A ground-state bootstrap for a spin-½ chain with YY, X and Z terms

Each site n ∈ ℤ has a spin ½, with Pauli matrices Xₙ, Yₙ, Zₙ, and

H = Σₙ [YₙYₙ₊₁ − 0.25 Xₙ + 0.75 Zₙ].

Without a trial state, bound ⟨Xₙ⟩ and the energy per site, e, in every translation-invariant ground state.

Bounds are rounded outwards (lower ones down, upper ones up). Widths and percentages come from the printed bounds.

A ground state is stationary and no local operator A can lower its energy, so ⟨[H, A]⟩ = 0 and ⟨A†[H, A]⟩ ≥ 0. Here

[H, Xₙ] = 2i(0.75Yₙ − Yₙ₋₁Zₙ − ZₙYₙ₊₁),
[H, Yₙ] = 2i(−0.75Xₙ − 0.25Zₙ),
[H, Zₙ] = 2i(0.25Yₙ + Yₙ₋₁Xₙ + XₙYₙ₊₁).

A semidefinite program over locally translation-invariant density matrices on three spins gives only ⟨Xₙ⟩ ≥ −1. Each line adds one equation, or the real part of one inequality, rescaled and with its strings translated to the origin. It was picked for its gain and brevity, from up to 12 violated ones tried at that step. Its value at the previous optimum and the program's new bound follow. Any last steps that gained almost nothing are left out.
- A = Y₁: ⟨3X₁ + Z₁⟩ = 0 (was −3.00), and now ⟨Xₙ⟩ ≥ −0.317.
- A = X₁Y₂ − 3iY₁Y₂: ⟨19X₁ − 60Z₁ − 8Y₁Y₂ + 6Z₁X₂ − 18Z₁Z₂⟩ ≥ 18 (was −80.93), and now ⟨Xₙ⟩ ≥ −0.009.
- A = X₁ − 3iY₁: ⟨9X₁ − 30Z₁ − 8Y₁Y₂⟩ ≥ 18 (was 2.44), and now ⟨Xₙ⟩ ≥ 0.108.
- A = X₁Y₂: ⟨4Z₁ + 3X₁X₂ + X₁Z₂ − 3Y₁Y₂ + 4Y₁Z₂Y₃⟩ = 0 (was 1.21), and now ⟨Xₙ⟩ ≥ 0.111.

Starting afresh from ⟨Xₙ⟩ ≤ 1:
- A = Y₁: ⟨3X₁ + Z₁⟩ = 0 (was 3.00), and now ⟨Xₙ⟩ ≤ 0.317.
- A = X₁Y₂: ⟨4Z₁ + 3X₁X₂ + X₁Z₂ − 3Y₁Y₂ + 4Y₁Z₂Y₃⟩ = 0 (was −3.79), and now ⟨Xₙ⟩ ≤ 0.282.

Starting afresh from e ≤ 1.206:
- A = 2Z₂ − 2iY₁X₂ − Y₁Y₂: ⟨5X₁ − 19Z₁ + 3X₁X₂ + 2X₁Z₂ − 35Y₁Y₂ + Z₁X₂ − 6Z₁Z₂ − 16Y₁Y₃ − 4Y₁Z₂Y₃⟩ ≥ 22 (was −55.65), and now e ≤ −0.351.
- A = 2X₁Z₂ − iY₁Z₂ − Z₁X₂: ⟨7X₁ − 22Z₁ + 3X₁X₂ − X₁Z₂ − 45Y₁Y₂ + 4Z₁X₂ + 32Y₁Y₃ + 4Y₁Z₂Y₃ − 16Z₁Y₂Y₃⟩ ≥ 12 (was −18.24), and now e ≤ −0.536.
- A = X₁ − 2iY₁: ⟨4X₁ − 15Z₁ − 8Y₁Y₂⟩ ≥ 12 (was 5.66), and now e ≤ −0.707.

The state may be averaged over complex conjugation and over the Pauli strings that commute with H, which settles many equations. With the remaining ones that fit the window (for single strings A within it), and the inequalities of all A on k adjacent spins, the bounds are as follows. Widths are those of e, relative to the estimate |e| ≈ 1.16365 from the trial state below.

spins | k | equations | ⟨Xₙ⟩ | e | width / |e| | time
3 | 2 | 6 | 0.127 to 0.281 | −1.206 to −0.923 | 24% | 0.08 s
4 | 3 | 28 | 0.137 to 0.257 | −1.185 to −1.032 | 13% | 0.6 s
5 | 3 | 120 | 0.137 to 0.240 | −1.175 to −1.066 | 9.4% | 2 s
6 | 3 | 496 | 0.137 to 0.227 | −1.171 to −1.086 | 7.3% | 43 s

A matrix-product state of bond dimension 32 has ⟨Xₙ⟩ = 0.1383 and proves e ≤ −1.16365. On five spins:

conditions | ⟨Xₙ⟩
equations only | −0.240 to 0.240
equations, k = 1 | 0.124 to 0.240
equations, k = 2 | 0.131 to 0.240
equations, k = 3 | 0.137 to 0.240
e ≤ −1.16365 only | 0.036 to 0.276
equations, k = 3, e ≤ −1.16365 | 0.137 to 0.166

The interval from commutators, of width 0.103, is 2.3 times narrower than the one from the trial energy, of width 0.240. On five spins positivity alone gives e ≥ −1.175, and commutators add nothing to these digits. Without a trial state, the best bounds are 0.137 ≤ ⟨Xₙ⟩ ≤ 0.227 and −1.171 ≤ e ≤ −1.086. They come from the first table's row for six spins. The programs' certificates are not printed.